The order of the 1s 4ℓ levels of the two-electron ion with Z = 1.5

Two electrons move in continuous space around a fixed nucleus of charge 1.5. In atomic units,
H = p₁²/2 + p₂²/2 − 1.5/r₁ − 1.5/r₂ + 1/r₁₂.
Without the repulsion, the third ³S, the fourth ¹S, the third ³P°, the third ¹P°, the second ³D, the second ¹D, the lowest ³F° and the lowest ¹F° levels coincide, in the shell 1s 4ℓ. The superscripts 1 and 3 mean symmetry and antisymmetry in the positions of 1 and 2. The mark ° means odd parity. In all these sectors the continuum starts at E∞ = −1.125, the 1s energy of the one-electron ion. Prove in which order the levels lie, by enclosing their binding energies B = E∞ − E.

Bounds and intervals are rounded outwards (lower ends down, upper ends up). So are the percentages, which come from the printed intervals.

First-order perturbation theory, which proves no order, starts from B = 0.070313 and raises the energies by these amounts:
level | direct repulsion | exchange | B
³S | 0.086450 | −0.003509 | −0.012628
¹S | 0.086450 | 0.003509 | −0.019646
³P° | 0.092274 | −0.002766 | −0.019195
¹P° | 0.092274 | 0.002766 | −0.024727
³D | 0.093675 | −0.000198 | −0.023164
¹D | 0.093675 | 0.000198 | −0.023560
³F° | 0.093749 | −0.000003 | −0.023433
¹F° | 0.093749 | 0.000003 | −0.023439
It suggests the energy order ³S < ³P° < ¹S < ³D < ³F° < ¹F° < ¹D < ¹P°.

A proof needs an upper bound on one level to fall below a lower bound on another. Bazley's projection replaces 1/r₁₂ by the inverse of the matrix of r₁₂ on j hydrogenic states, which by Cauchy–Schwarz lowers every level. It bounds B for each level and for the next one of its sector:
level | j | B ≤ | next level's B ≤ | exponents of r₁, r₂ in its trial function
³S | 13 | 0.01014 | 0.00614 | (1.5, 0.21) (1.7, 1.7)
¹S | 16 | 0.00940 | 0.00579 | (1.5, 0.12) (1.7, 1.7)
³P° | 14 | 0.00830 | 0.00525 | (1.5, 0.096) (1.7, 1.7)
¹P° | 14 | 0.00800 | 0.00510 | (1.5, 0.096) (1.7, 1.7)
³D | 12 | 0.00788 | 0.00504 | (1.5, 0.096) (1.2, 1.2)
¹D | 12 | 0.00788 | 0.00504 | (1.5, 0.096) (1.2, 1.2)
³F° | 15 | 0.00784 | 0.00502 | (1.5, 0.21) (1.2, 1.2)
¹F° | 15 | 0.00784 | 0.00502 | (1.5, 0.21) (1.2, 1.2)

With ρ the bound on the next level, Temple's inequality E ≥ ⟨H⟩ − σ²/(ρ − ⟨H⟩) turns a function of small variance σ² into a lower bound, and Lehmann's method picks the best one. Rayleigh–Ritz gives the upper bound. The functions are those exponentials times angular factors and polynomials of degree up to Ω in r₁, r₂, r₁₂. Some exponents were tuned beforehand with dozens of terms, which the times leave out. Brackets give the best interval for B so far, Bazley's bound included. A level is refined, up to Ω = 11 or 380 terms, only while its interval overlaps another's, and otherwise keeps its last one.
Ω = 3 (up to 29 terms, 0.6 s): ³S [0.00733, 0.01014], ¹S [0.00852, 0.00940], ³P° [0.00773, 0.00830], ¹P° [0.00762, 0.00800], ³D [0.007801, 0.007873], ¹D [0.007800, 0.007873], ³F° [0.007772, 0.007834], ¹F° [0.007772, 0.007834]. In energy, this puts ¹S below ³P°, ¹P°, ³D, ¹D, ³F° and ¹F°.
Ω = 4 (up to 60 terms, 2 s): ³S [0.00946, 0.01014], ¹S [0.00884, 0.00940], ³P° [0.00796, 0.00830], ¹P° [0.00776, 0.00800], ³D [0.007817, 0.007873], ¹D [0.007816, 0.007873], ³F° [0.007806, 0.007819], ¹F° [0.007806, 0.007819]. In energy, this puts ³S below ¹S, ³P°, ¹P°, ³D, ¹D, ³F° and ¹F°; ³P° below ³D, ¹D, ³F° and ¹F°.
Ω = 5 (up to 110 terms, 4 s): ³P° [0.00802, 0.00830], ¹P° [0.00779, 0.00800], ³D [0.007819, 0.007870], ¹D [0.007818, 0.007870], ³F° [0.0078124, 0.0078142], ¹F° [0.0078124, 0.0078142]. In energy, this puts ³P° below ¹P°; ³D below ³F° and ¹F°; ¹D below ³F° and ¹F°.
Ω = 6 (up to 185 terms, 10 s): ¹P° [0.00779, 0.00797], ³D [0.007819, 0.007854], ¹D [0.007818, 0.007853], ³F° [0.00781339, 0.00781361], ¹F° [0.00781339, 0.00781361]. Nothing new is decided.
Ω = 7 (up to 291 terms, 30 s): ¹P° [0.00780, 0.00792], ³D [0.007819, 0.007834], ¹D [0.007819, 0.007834], ³F° [0.007813511, 0.007813539], ¹F° [0.007813511, 0.007813538]. Nothing new is decided.
Ω = 8 (up to 333 terms, 9 s): ¹P° [0.007801, 0.007846]. Nothing new is decided.

The order stays undecided for ³D against ¹D, ³D against ¹P°, ¹D against ¹P°, ³F° against ¹F°, ³F° against ¹P° and ¹F° against ¹P°, and is proved for every other pair. Between neighbours whose order is proved, B falls by 0.63 to 13% from ³S to ¹S, 6.1 to 15% from ¹S to ³P°, 2.3 to 5.8% from ³P° to ³D and 0.069 to 0.27% from ¹D to ³F°. First order misplaces ³P° below ¹S, ³F° below ¹D and ¹F° below ¹D. Upper bounds on the energies alone would have put, for example, ¹F° below ³P° at Ω = 3.